A stack of three layers of electrons and holes

Fermions with the Coulomb interaction fill parallel planes, each with density 1/(πr_s²) and a neutralizing background in that plane, with no tunnelling. In Hartree units, we bound the ground-state energy per particle, ε, for d = 1.5, 5 and 10.

Layer | Height z | Charge | r_s | Flavours | Principal masses
1 | 0 | −1 | 4 | 1 | 1, 9
2 | d | 1 | 4 | 1 | 2, 8
3 | 3d | 1 | 5 | 4 | 1, 2

Bounds on ε are rounded outwards (lower ones down, upper ones up). Gaps and the trial's gain come from the printed numbers.

A layer with ν flavours has kinetic energy at least t = 1/(ν m r_s²), and its Fermi sea has the exchange energy −8/(3π√ν r_s), with m the masses' geometric mean and exchange reduced by the ellipse. From above, each layer is independently a sea, a polarized sea or a crystal (a polarized determinant of Gaussians on a triangular lattice). Let x be its share of the particles.

Layer | Share x | t | Exchange | Best state | Kinetic | Potential
1 | 25/66 | 0.02083 | −0.197 | crystal | 0.0498 | −0.2358
2 | 25/66 | 0.01562 | −0.206 | crystal | 0.0338 | −0.2436
3 | 16/66 | 0.00707 | −0.0842 | crystal | 0.0380 | −0.1836
So Σxt = 0.01552 and ε ≤ −0.185.

From below (Onsager, Lieb–Narnhofer), smear each charge of layer i, and its background, over a ball of radius Rᵢ, and let zᵢⱼ be the layers' distances. By Newton's theorem that can only lower repulsion, and leaves attraction alone if Rᵢ + Rⱼ ≤ zᵢⱼ. The smeared energy is positive, once the self-energies 3x/(5R) are added. A sheet's potential is −2πn|z|, so unsmearing the backgrounds costs xᵢ⟨|zᵢⱼ + h − h′| − zᵢⱼ⟩/r_s,j² for each ordered pair of layers, h and h′ being heights in their balls. Within a layer that's 18xR/(35r_s²). For hollow shells 3/5 and 18/35 become 1/2 and 2/3.

d = 1.5 | 1 | 2 | 3
R | 0.75 | 0.75 | 3.75
R/r_s | 0.19 | 0.19 | 0.75
self-energy | 0.30303 | 0.30303 | 0.03879
own background | 0.00913 | 0.00913 | 0.01870
Opposite charges about touch for 1–2 (0.75 + 0.75 ≤ 1.5) and 1–3 (0.75 + 3.75 ≤ 4.5). The overlap 2–3 (0.75 + 3.75 > 3) costs 0.00068. So ε ≥ 0.01552 − 0.64485 − 0.03696 − 0.00068, which certifies −0.667.

d = 5 | 1 | 2 | 3
R | 2.5 | 2.5 | 5.4
R/r_s | 0.63 | 0.63 | 1.1
self-energy | 0.09091 | 0.09091 | 0.02694
own background | 0.03044 | 0.03044 | 0.02693
Opposite charges about touch for 1–2 (2.5 + 2.5 ≤ 5). No two layers' balls overlap. So ε ≥ 0.01552 − 0.20876 − 0.08781, which certifies −0.282.

d = 10 | 1 | 2 | 3
R | 4.3 | 4.3 | 5.4
R/r_s | 1.1 | 1.1 | 1.1
self-energy | 0.05285 | 0.05285 | 0.02694
own background | 0.05235 | 0.05235 | 0.02693
No two layers' balls overlap. So ε ≥ 0.01552 − 0.13264 − 0.13163, which certifies −0.249.

ε ≥ | d = 1.5 | d = 5 | d = 10
equal shells | −0.680 (R = 0.75) | −0.280 (R = 2.5) | −0.261 (R = 3.6)
unequal shells | −0.573 | −0.271 | −0.260
unequal balls | −0.667 | −0.282 | −0.249
best gap/0.201, the trial's gain over Σxt | 193% | 43% | 32%